Casimir inequalities for a spin-(3/2, ½, 2) Heisenberg strip with three sites, one triangle and two squares per cell

Each cell n ∈ ℤ has spins aₙ, bₙ and cₙ of lengths 3/2, ½ and 2 (ħ = 1), and

H = Σₙ [aₙ·bₙ + aₙ·cₙ + aₙ·aₙ₊₁ + bₙ·cₙ + bₙ·bₙ₊₁ + cₙ·aₙ₊₂].

Bound the ground-state energy per cell, e, in exact rationals by adding angular momenta.

Bounds are rounded outwards (lower ones down, upper ones up), but a fraction's decimal after ≈ is rounded to the nearest. The gap and percentages come from the printed bounds, and the one after “at most” is rounded up.

Averaged over n, let x = ⟨aₙ·bₙ⟩, y = ⟨aₙ·cₙ⟩, z = ⟨aₙ·aₙ₊₁⟩, u = ⟨bₙ·cₙ⟩, v = ⟨bₙ·bₙ₊₁⟩ and w = ⟨cₙ·aₙ₊₂⟩, so that e = x + y + z + u + v + w. A block here is two groups of spins, with one coupling inside each and one between them. The pairs in a group of total length A add up to [A(A + 1) − Σs(s + 1)]/2, and groups of lengths A ≥ B have a scalar product in [−B(A + 1), AB]. A block's lowest level is a linear inequality on the means, and a linear program combines these.

Single bonds give x ≥ −5/4, y ≥ −9/2, z ≥ −15/4, u ≥ −3/2, v ≥ −3/4 and w ≥ −9/2, so e ≥ −5/4 − 9/2 − 15/4 − 3/2 − 3/4 − 9/2 = −65/4 = −16.25.

Blocks of three spins:
- With a₁ + c₁ of length ½, 3/2, 5/2 or 7/2, 3 b₁·(a₁ + c₁) + a₁·c₁ is at least −9/4 − 9/2 = −27/4, −15/4 − 3 = −27/4, −21/4 − 1/2 = −23/4 or −27/4 + 3 = −15/4, so 3x + y + 3u ≥ −27/4 (the last optimum had −51/4).
- a₃·(c₁ + c₃) ≥ −3/2×(4 + 1), so y + w ≥ −15/2 (was −9).
- a₂·(a₁ + a₃) ≥ −3/2×(3 + 1), so z ≥ −3 (was −15/4).
- a₃·(c₁ + a₂) ≥ −3/2×(7/2 + 1), so z + w ≥ −27/4 (was −33/4).
- b₂·(b₁ + b₃) ≥ −½×(1 + 1), so v ≥ −1/2 (was −3/4).
Then e = (1/3)(3x + y + 3u) + (2/3)(y + w) + (2/3)z + (1/3)(z + w) + v ≥ −9/4 − 5 − 2 − 9/4 − 1/2 = −12. An optimal point is x = 1/4, y = −15/4, z = −3, u = −5/4, v = −1/2, w = −15/4.

Blocks of four spins:
- a₃·(c₁ + a₂ + c₃) ≥ −3/2×(11/2 + 1), so y + z + w ≥ −39/4 (was −21/2).
- a₃·(c₁ + a₂ + a₄) ≥ −3/2×(5 + 1), so 2z + w ≥ −9 (was −39/4).
Then e = (1/3)(3x + y + 3u) + (1/3)(y + z + w) + (1/3)(y + w) + (1/3)(2z + w) + v ≥ −9/4 − 13/4 − 5/2 − 3 − 1/2 = −23/2 = −11.5. An optimal point is x = −1/4, y = −3, z = −9/4, u = −1, v = −1/2, w = −9/2. Such blocks of five or six gain nothing in x, y, z, u, v and w alone.

Bring in the uncoupled p = ⟨cₙ·bₙ₊₂⟩ and q = ⟨cₙ·cₙ₊₂⟩, which must cancel in the end:
- With c₁ + b₃ + c₃ of length ½, 3/2, 5/2, 7/2 or 9/2, 3 a₃·(c₁ + b₃ + c₃) + c₁·b₃ + c₁·c₃ + b₃·c₃ is at least −39/4, −63/4, −71/4, −75/4 or −75/4, so 3x + 3y + u + 3w + p + q ≥ −75/4.
- a₃·(c₁ + a₂ + c₃ + a₄) ≥ −3/2×(7 + 1), so y + 2z + w ≥ −12.
- b₂·(b₁ + c₂ + b₃) ≥ −½×(3 + 1), so u + 2v ≥ −2.
- With b₃ + c₃ of length 3/2 or 5/2, −5 c₁·(b₃ + c₃) + 4 b₃·c₃ is at least −15 − 6 = −21 or −25 + 4 = −21, so 4u − 5p − 5q ≥ −21.
Then e = (1/6)(3x + y + 3u) + (1/6)(3x + 3y + u + 3w + p + q) + (1/3)(y + 2z + w) + (1/6)(2z + w) + (1/5)(u + 2v) + (1/30)(4u − 5p − 5q) + (3/5)v ≥ −9/8 − 25/8 − 4 − 3/2 − 2/5 − 7/10 − 3/10 = −223/20 = −11.15. An optimal point is x = −1/4, y = −3, z = −13/5, u = −1, v = −1/2, w = −19/5, p = 11/15, q = 8/3.

All two-group blocks of up to six among nine consecutive spins (ordered a₁, b₁, c₁, a₂, …), with 24 unknowns, give e ≥ −43/4 = −10.75 from 16 inequalities, a separate certificate that is not printed. The uncoupled p and q were picked with hindsight, by trying subsets of the means in this program's certificate.

From above, take products of blocks in which two groups at full length are coupled to their least total spin. The projection theorem gives the moments, and a bond between blocks has their product. Periods of 1, 2 and 3 cells were searched.
- Single spins, repeated every two cells: point a₁, b₁, c₂ up and c₁, a₂, b₂ down. Then x = 3/4, y = −3, z = −9/4, u = −1, v = −1/4 and w = −3, so e ≤ −35/4 = −8.75.
- Pairs, repeated every two cells: couple c₁ with b₁ to total spin 3/2, pointing down, so that ⟨b₁·c₁⟩ = −3/2, ⟨cᶻ₁⟩ = −9/5 and ⟨bᶻ₁⟩ = 3/10; likewise c₂ with b₂, pointing up; point a₁ up and a₂ down. Then x = 9/20, y = −27/10, z = −9/4, u = −3/2, v = −9/100 and w = −27/10, so e ≤ −879/100 = −8.79.
- Up to four spins, repeated every two cells: couple c₂ + b₃ (spin 5/2) with b₂ to total spin 2, pointing up, so that ⟨b₂·c₂⟩ = −7/5, ⟨b₂·b₃⟩ = −7/20, ⟨cᶻ₂⟩ = 28/15, ⟨bᶻ₃⟩ = 7/15 and ⟨bᶻ₂⟩ = −1/3; point a₁ up and c₁, a₂ down. Then x = (7/10 + 1/2)/2 = 3/5, y = (−3 − 14/5)/2 = −29/10, z = −9/4, u = (−14/15 − 7/5)/2 = −7/6, v = (−7/45 − 7/20)/2 = −91/360 and w = (−3 − 14/5)/2 = −29/10, so e ≤ −3193/360 ≈ −8.8694.

Numerically, locally translation-invariant density matrices on 7 spins certify e ≥ −10.768 (3 s for the best cluster tried), and a matrix-product state of bond dimension 32 certifies e ≤ −10.098 (4 s). The gap between the rational bounds −43/4 (from all two-group blocks) and −3193/360 is 1.88, about 19% of |e| ≈ 10.098. By the numerical bounds, the rational lower bound's own error is at most 35% of that gap.

The matrix-product state has x = 0.560, y = −3.329, z = −2.367, u = −1.194, v = −0.335, w = −3.434, p = −0.675 and q = 3.575 (uncertified). Its excess over −223/20, which includes its own error, is the sum of each inequality's slack times its multiplier:

inequality | slack | multiplier | product
3x + y + 3u ≥ −27/4 | 1.519 | 1/6 | 0.253
3x + 3y + u + 3w + p + q ≥ −75/4 | 1.847 | 1/6 | 0.308
y + 2z + w ≥ −12 | 0.503 | 1/3 | 0.168
2z + w ≥ −9 | 0.832 | 1/6 | 0.139
u + 2v ≥ −2 | 0.136 | 1/5 | 0.027
4u − 5p − 5q ≥ −21 | 1.724 | 1/30 | 0.057
v ≥ −1/2 | 0.165 | 3/5 | 0.099

These products, from the rounded means, add up to 1.051.

With coupling J on the w bonds, e = x + y + z + u + v + Jw. Keep to coupled pairs. Other blocks then matter too:
- With a₁ + b₁ of length 1 or 2, 2 c₁·(a₁ + b₁) + 3 a₁·b₁ is at least −6 − 15/4 = −39/4 or −12 + 9/4 = −39/4, so 3x + 2y + 2u ≥ −39/4.
- a₂·(a₁ + c₂ + a₃) ≥ −3/2×(5 + 1), so y + 2z ≥ −9.

J | optimal x, y, z, u, v, w | e ≥
0 to 1/2 | 1/12, −4, −5/2, −1, −1/2, −3 | −95/12 − 3J
1/2 to 2/3 | 1/12, −4, −9/4, −1, −1/2, −7/2 | −23/3 − (7/2)J
2/3 to 4 | −1/4, −3, −9/4, −1, −1/2, −9/2 | −7 − (9/2)J